Lowest level of a quantum-well structure with 250 meV barriers

In this cross-section the outer rectangles reach to infinity. The inner columns are 4, 3 and 5 nm wide, and the inner rows, from the top, 5, 8 and 8 nm high.

  1    2    3    4    5
 [6]  [7]  [8]  [9]  10
 11   12  [13] [14]  15
 16  [17] [18]  19   20
 21  [22]  23   24   25

Brackets mark the well material, with V = 0 and effective mass m = 0.045. Elsewhere V = 250 meV and m = 0.08. Bound the lowest level E of −∇·c∇ + V in the plane, where c = (38.1/m) meV·nm², and its binding energy below the continuum of the quantum wells. Where is the coarse lower bound's slack?

Bounds, including those on the binding energy, are rounded outwards (lower ones down, upper ones up). Gaps and binding energies come from the printed bounds.

In meV and nm, c = 846.7 in the well and 476.3 outside. Motion along any one column or row costs at least that line's one-dimensional lowest level ε.

line | well widths | ε ≥
column 1, 6, 11, 16, 21 | 5 nm | 86.6
column 2, 7, 12, 17, 22 | 5 nm and unbounded | 0
column 3, 8, 13, 18, 23 | 21 nm | 12.4
column 4, 9, 14, 19, 24 | 13 nm | 26.1
column 5, 10, 15, 20, 25 | no well | 250
row 1, 2, 3, 4, 5 | no well | 250
row 6, 7, 8, 9, 10 | unbounded | 0
row 11, 12, 13, 14, 15 | 8 nm | 50.6
row 16, 17, 18, 19, 20 | 7 nm | 59.6
row 21, 22, 23, 24, 25 | 4 nm | 107.4

The outermost lines put the continuum's edge between 86.681 and 86.682. With ε as the potential along the other axis, and the smaller c throughout, the adiabatic bound is E ≥ 29.5 by columns and 44.2 by rows. Hard walls around an 8×13 nm rectangle give E ≤ 846.7×233π²/10816 ≤ 180.1, too high to show binding.

Hersch's method gives each shared border its own number p, and adds p∫ψ² over that border to the energy on one side and −p∫ψ² on the other, which changes nothing in total. Each rectangle then separates into intervals with these Robin coefficients at their ends (c∂ψ/∂n + pψ = 0), and E is at least the lowest rectangle's level. The table gives each interval's two coefficients and its ground state, with rounded constants and coordinates measured within the rectangle, and adds up the exact levels, each rounded down.

rectangle | x ends: ground state | y ends: ground state | level ≥
1 | (open, −72): exp(0.151x) | (−288, open): exp(−0.605y) | 250 − 10.9 − 174.2 = 64.9
2 | (72, −26): cos(0.119x − 0.91) | (−302, open): exp(−0.634y) | 250 + 6.6 − 191.6 = 65.0
3 | (26, 6): cos(0.147x − 0.36) | (−304, open): exp(−0.638y) | 250 + 10.2 − 194.1 = 66.1
4 | (−6, 208): sin(0.212(5−x) + 0.45) | (−314, open): exp(−0.659y) | 250 + 21.3 − 207.1 = 64.2
5 | (−208, open): exp(−0.437x) | (−212, open): exp(−0.445y) | 250 − 90.9 − 94.4 = 64.7
6 | (open, −142): exp(0.168x) | (284, 288): cos(0.323y − 0.80) | −23.9 + 88.3 = 64.4
7 | (142, −94): sinh(0.0643x + 0.40) | (136, 302): cos(0.283y − 0.52) | −3.6 + 67.8 = 64.2
8 | (94, −4): cos(0.177x − 0.56) | (4, 304): sin(0.212(5−y) + 0.53) | 26.6 + 38.0 = 64.6
9 | (4, 308): sin(0.213(5−x) + 0.53) | (−38, 314): sin(0.176(5−y) + 0.44) | 38.3 + 26.1 = 64.4
10 | (−308, open): exp(−0.647x) | (−30, 212): sin(0.170(5−y) + 0.37) | 250 − 199.2 + 13.8 = 64.6
11 | (open, −84): exp(0.176x) | (−256, −284): cosh(0.598y − 1.5) | 250 − 14.9 − 170.3 = 64.8
12 | (84, −254): cosh(0.541x + 0.34) | (−110, −136): cosh(0.312y − 0.95) | 250 − 139.2 − 46.5 = 64.3
13 | (254, −18): cos(0.259x − 0.86) | (84, −4): cos(0.0948y − 0.81) | 56.7 + 7.6 = 64.3
14 | (18, 310): sin(0.224(5−x) + 0.55) | (224, 38): sin(0.162y + 0.55) | 42.2 + 22.1 = 64.3
15 | (−310, open): exp(−0.651x) | (248, 30): sin(0.192y + 0.35) | 250 − 201.8 + 17.5 = 65.7
16 | (open, −316): exp(0.664x) | (88, 256): sin(0.230(8−y) + 0.40) | 250 − 209.7 + 25.2 = 65.5
17 | (316, −42): sin(0.207x + 0.51) | (178, 110): cos(0.184y − 0.85) | 36.3 + 28.5 = 64.8
18 | (42, 194): cos(0.284x − 0.17) | (214, −84): sinh(0.0648y + 0.26) | 68.2 − 3.6 = 64.6
19 | (−194, 162): cosh(0.409(5−x) + 1.2) | (64, −224): cosh(0.471y + 0.29) | 250 − 79.6 − 105.5 = 64.9
20 | (−162, open): exp(−0.340x) | (160, −248): cosh(0.521y + 0.77) | 250 − 55.2 − 129.2 = 65.6
21 | (open, −284): exp(0.596x) | (open, −88): exp(0.185y) | 250 − 169.4 − 16.3 = 64.3
22 | (284, 210): cos(0.347x − 0.77) | (open, −178): exp(0.210y) | 102.0 − 37.5 = 64.5
23 | (−210, 290): sinh(0.430(3−x) + 0.88) | (open, −214): exp(0.449y) | 250 − 87.9 − 96.2 = 65.9
24 | (−290, 250): cosh(0.609(5−x) + 1.3) | (open, −64): exp(0.134y) | 250 − 176.8 − 8.7 = 64.5
25 | (−250, open): exp(−0.525x) | (open, −160): exp(0.336y) | 250 − 131.3 − 53.8 = 64.9

Hence E ≥ 64.2, set by rectangles 4 and 7. Subdividing tightens this. Each row below uses the optimal p on its grid for the lower bound, and Rayleigh–Ritz with piecewise biquadratic functions for the upper one. Those end in exponential tails.

parts per inner side | per open side | numbers p | lower | upper | gap/binding | time
1 | 1 | 40 | 64.53 | 67.71 | 16% | 10 ms
2 | 2 | 180 | 65.56 | 66.58 | 5.0% | 30 ms
4 | 4 | 760 | 66.11 | 66.38 | 1.3% | 0.1 s
8 | 8 | 3120 | 66.281 | 66.346 | 0.32% | 0.5 s
16 | 17 | 13284 | 66.326 | 66.343 | 0.084% | 3.4 s

It binds by 20.338 to 20.356 meV (the table divides by the first), where the adiabatic bound allows 42.5 and the certificate 22.5.

With undivided rectangles, the best p makes all 25 levels equal, and their Lagrange multipliers act as probabilities. On the best trial state the 25 inequalities have a total slack of 66.343 − 64.53 ≈ 1.8. The shares, uncertified, are:

rectangle | multiplier | trial probability | slack
14 | 29.0% | 29.3% | 4.3%
13 | 18.0% | 18.0% | 9.3%
9 | 13.5% | 15.0% | 0.9%
8 | 10.1% | 11.1% | 3.7%
7 | 6.9% | 6.8% | 7.6%
12 | 3.2% | 3.6% | 25.8%
18 | 4.8% | 3.4% | 11.8%
17 | 4.5% | 3.0% | 9.3%
6 | 2.7% | 2.7% | 0.4%
15 | 1.6% | 1.7% | 0.4%
19 | 1.3% | 1.4% | 20.8%
10 | 0.8% | 0.8% | 0.1%
4 | 0.7% | 0.8% | 0.1%
3 | 0.6% | 0.6% | <0.1%
2 | 0.5% | 0.5% | 0.1%
11 | 0.3% | 0.3% | 1.8%
22 | 0.7% | 0.3% | 0.4%
16 | 0.3% | 0.2% | 0.7%
23 | 0.1% | 0.1% | 1.3%
20 | <0.1% | 0.1% | 0.6%
the other five together | 0.4% | 0.3% | 0.6%